The saturation field of the spin-(3/2, 1) Heisenberg two-leg ladder with single-ion anisotropy and biquadratic exchange

Each cell n ∈ ℤ has spins aₙ and bₙ of lengths 3/2 and 1 (ħ = 1), and

H = H₀ − h Sᶻ_total, with H₀ = Σₙ [aₙ·aₙ₊₁ + bₙ·bₙ₊₁ + 0.75 aₙ·bₙ − 0.5 [(aᶻₙ)² + (bᶻₙ)²] − 0.2 [(aₙ·aₙ₊₁)² + (bₙ·bₙ₊₁)²]].

Bracket h_sat, the least h at which the polarized state is a ground state.

Bounds and percentage ranges are rounded outwards (lower ends down, upper ends up), but values after ≈ are rounded to the nearest. Excesses come from the printed numbers.

The polarized state has ⟨H₀⟩ = 9/4 + 1 + 0.75 × 3/2 − 0.5 × 9/4 − 0.5 × 1 − 0.2 × 81/16 − 0.2 × 1 = 1.5375 per cell. A magnon (one spin lowered by a step) of momentum k costs an eigenvalue of h + T, where the Hermitian matrix T has

T_aa = −1.85 + 2.1 cos k, T_bb = −2.625 + 2 cos k, T_ab = 0.375√6.

With u = cos k, det(h + T) = h² + 4.1uh − 4.475h + 4.2u² − 9.2125u + 4.0125. This is h² − 0.375h − 1 at k = 0 and h² − 8.575h + 17.425 at k = π. Over all k, the largest root in h occurs at k = π. Below it a magnon lowers the energy, so h_sat ≥ h₁ = (343 + 3√681)/80 ≈ 5.26610.

N magnons that change H₀ by E prove h_sat ≥ −E/N. A site named twice is lowered twice. On Bloch sums of the magnon pairs a₁a₁, a₁b₁, a₁a₂ and b₁a₂ with momentum 0, H₀ changes by [[−7.1, 0.75√2, 2.2√3, 0], [0.75√2, −3.725, 0, 2.05], [2.2√3, 0, −3.8, 0.375√6], [0, 2.05, 0.375√6, −4.475]], with lowest level at most −9.8664, so h_sat ≥ 4.9332, not yet above h₁. Each row below limits the span from the first magnon to the last, in sites ordered a₁, b₁, a₂, …, which cramps the larger N.

N | greatest span | states | momentum | mean span | h_sat ≥ | above h₁?
2 | 48 | 98 | 0 | 3.1 | 5.3367 | yes
3 | 24 | 649 | π | 3.1 | 5.4611 | yes
4 | 12 | 884 | 0 | 5.9 | 5.4186 | yes
5 | 8 | 856 | π | 5.6 | 5.2235 | no
6 | 6 | 605 | 0 | 5.0 | 4.8474 | no

The three magnons favour a₁a₁a₁ (22%), a₁a₁a₂ (10%) and a₁a₂a₂ (10%), with the rest spread over other configurations. A matrix-product state of bond dimension 16 has ⟨H₀⟩ ≤ −2.12075 and ⟨Sᶻ⟩ ≥ 1.83432 per cell, which gives h_sat ≥ (1.5375 + 2.12075)/(2.5 − 1.83432) ≥ 5.4955.

From above, H is the sum of the translates of

K = a₁·a₂ + b₁·b₂ + (3/8) (a₁·b₁ + a₂·b₂) − (1/4) [(aᶻ₁)² + (aᶻ₂)² + (bᶻ₁)² + (bᶻ₂)²] − (1/5) [(a₁·a₂)² + (b₁·b₂)²] − h[(1/2) (aᶻ₁ + aᶻ₂ + bᶻ₁ + bᶻ₂)],

whose polarized state lies below all its states with 1, 2, 3 and 4 magnons beyond h ≈ 5.266, 5.789, 5.8481 and 5.356 respectively (no larger number needs more than the highest of these), so h_sat ≤ 5.849. Longer runs of sites, and added terms that cancel between translates, give these upper bounds:

best cluster tried of each length | equal shares | best terms added | excess over 5.4955 | time
a₁…b₂ | 5.849 | 5.849 | 6.4% | 0.09 s
a₁…a₃ | 7.139 | 5.735 | 4.4% | 0.5 s
a₁…b₃ | 6.826 | 5.720 | 4.1% | 7 s

So 5.4955 ≤ h_sat ≤ 5.720, which exceeds h₁ by 4.3 to 8.7%. The lower bound comes from the matrix-product state, and the upper from the row a₁…b₃, by separate certificates that are not printed.

With coupling g on (aₙ·aₙ₊₁)² + (bₙ·bₙ₊₁)², and 2, 3 and 4 magnons kept within spans of only 32, 16 and 10 sites, which can understate or hide their binding:

g | h₁ | reached at | from 2 to 4 magnons | best upper bound on a₁…a₃
−0.1 | (379 + 3√609)/80 ≈ 5.6629 | k = π | not needed | 5.6630
−0.3 | 5.0474 | k = π | 5.6753 (N = 3) | 6.0402
−0.4 | 4.9287 | k = π | 5.9906 (N = 3) | 6.3833
−0.6 | 4.8140 | k = π | 6.6971 (N = 3) | 7.1190
−0.8 | 4.7609 | k = π | 7.4365 (N = 3) | 7.8829